The 0–0 Franck–Condon factor for ¹¹B³⁵Cl → ¹¹B³⁵Cl⁺

In the photoionization of ¹¹B³⁵Cl, each electronic state has a vibrational Hamiltonian H = −B d²/dρ² + V on ρ = r/rₑ > 0, where r is the bond length and z = 1 − 1/ρ. In cm⁻¹, for the reduced mass 8.3732 u, without rotation or electron spin:

¹¹B³⁵Cl (³Π): rₑ = 1.708 Å, B = 0.6901, V = 300100z² − 282000z³ − 361000z⁴ − 563000z⁵ + 5500000z⁶, fitted to CCSD(T)/def2-TZVPP energies from 1.48 to 2.11 Å.
¹¹B³⁵Cl⁺ (²Σ⁺): rₑ = 1.604 Å, B = 0.7825, V = 418700z² − 363000z³ − 740000z⁴ − 1055000z⁵ + 11000000z⁶, fitted to CCSD(T)/def2-TZVPP energies from 1.39 to 1.94 Å.

Outside those ranges each V is only made to keep a single well. These rounded numbers define the problem. Use energy bounds to enclose q, the squared overlap in r of the two exact ground states. All claims are about this model, not about experiment.

Bounds, including any figure marked "at least", are rounded outwards (lower ones down, upper ones up), with Eckart's ε − L and α rounded up, and β − L down. Percentages, ratios and ⟨V⟩ (as ε less the kinetic energy) come from the printed numbers, but ε − L for several functions does not.

If a trial state has energy ε, and L ≤ E₀ and ε < β ≤ E₁, then Eckart's inequality limits its angle α from the ground state: sin²α ≤ (ε − L)/(β − L), in radians. A better L is Temple's, ε − σ²/(β − ε), where σ² is the energy variance. Kratzer's potential D(z − η)² supplies a first L, and β, through its levels D(1 − η)²(1 − g/n²), with g = D/B and n = v + ½ + √(g + ¼).

For ¹¹B³⁵Cl, V ≥ 212400(z − 0.0003)² − 0.13 (g = 307780) gives L = 382.1, and V ≥ 213000(z − 0.0009)² − 1 gives β = 1142.6. The state ρ^657.7 exp(−656ρ) has kinetic energy 0.6901·656²/1314.4 = 225.939 and ⟨V⟩ ≈ 227.539, so ε ≤ 453.478. Then sin²α ≤ 71.4/760.5, and α ≤ 0.312. Its energy variance is 215.3, so Temple's bound is L = 453.164, which gives sin²α ≤ 0.314/689.4 and α ≤ 0.0214. On a grid, uncertified, α = 0.0055.

For ¹¹B³⁵Cl⁺, V ≥ 303900(z − 0.00032)² − 0.2 (g = 388370) gives L = 486.7, and V ≥ 305000(z − 0.0009)² − 1 gives β = 1456. The state ρ^728.66 exp(−727ρ) has kinetic energy 0.7825·727²/1456.32 = 283.986 and ⟨V⟩ ≈ 286.353, so ε ≤ 570.339. Then sin²α ≤ 83.7/969.3, and α ≤ 0.299. Its energy variance is 264.8, so Temple's bound is L = 570.039, which gives sin²α ≤ 0.300/885.9 and α ≤ 0.0185. On a grid, uncertified, α = 0.0048.

In r the trial states decay as exp(−384.07494r) and exp(−453.24190r), and peak at 1.7124 and 1.6077 Å. With I(n, k) = Γ(n)/kⁿ their overlap is

I(1387.36, 837.31684)/√(I(1316.4, 768.14988)·I(1458.32, 906.4838)) ≈ 0.50120 ≈ cos 1.04581.

Angles between states obey the triangle inequality, so with Temple's bounds the exact states are 1.04581 ± 0.0399 apart, and 0.217 ≤ q ≤ 0.287. The table's later rows mix in neighbouring powers of ρ, equally on both sides, and θ is the angle between the two trial states.

functions | L from | ε − L of ¹¹B³⁵Cl | α of ¹¹B³⁵Cl | ε − L of ¹¹B³⁵Cl⁺ | α of ¹¹B³⁵Cl⁺ | θ | q | width/0.251380 | time
1 | Kratzer | 71.4 | 0.312 | 83.7 | 0.299 | 1.0458 | [0.00, 0.83] | 330% | –
1 | Temple | 0.314 | 0.0214 | 0.300 | 0.0185 | 1.04581 | [0.217, 0.287] | 28% | 7 ms
3 | Temple | 0.311 | 0.0213 | 0.296 | 0.0183 | 1.04635 | [0.217, 0.286] | 27% | 8 ms
5 | Temple | 0.000140 | 0.000451 | 0.000109 | 0.000351 | 1.0456317 | [0.2506, 0.2521] | 0.60% | 20 ms
7 | Temple | 8.57×10⁻⁶ | 0.000112 | 1.04×10⁻⁵ | 0.000109 | 1.0456199 | [0.25117, 0.25156] | 0.16% | 20 ms
9 | Temple | 4.79×10⁻⁸ | 8.34×10⁻⁶ | 2.00×10⁻⁸ | 4.76×10⁻⁶ | 1.04561880 | [0.251357, 0.251380] | 0.0091% | 30 ms

Three functions gain almost nothing over one. From 1 to 9 functions the sum of Temple's two gaps shrinks 9000000-fold, but that of the angles, which go as their square roots, only 3000-fold. In the last row ¹¹B³⁵Cl contributes 64% of the total. Harmonic states exp(−a(r − rₑ)²/2), with a₁ = 226.048 and a₂ = 284.316 Å⁻² and centres 0.104 Å apart, would give q = [2√(a₁a₂)/(a₁ + a₂)]·exp(−0.104²a₁a₂/(a₁ + a₂)) ≈ 0.25446, too high by at least 0.0030. In the Franck–Condon approximation, at least 74.8% of the transitions leave ¹¹B³⁵Cl⁺ vibrationally excited. The nine functions put the zero-point energies in [453.39784, 453.39785] and [570.26076, 570.26077], so it changes by an amount in [116.8629, 116.8630] cm⁻¹.

Gaps and ratios use the printed bounds unless stated. Intermediate decimals and uncertified values are each rounded from full precision.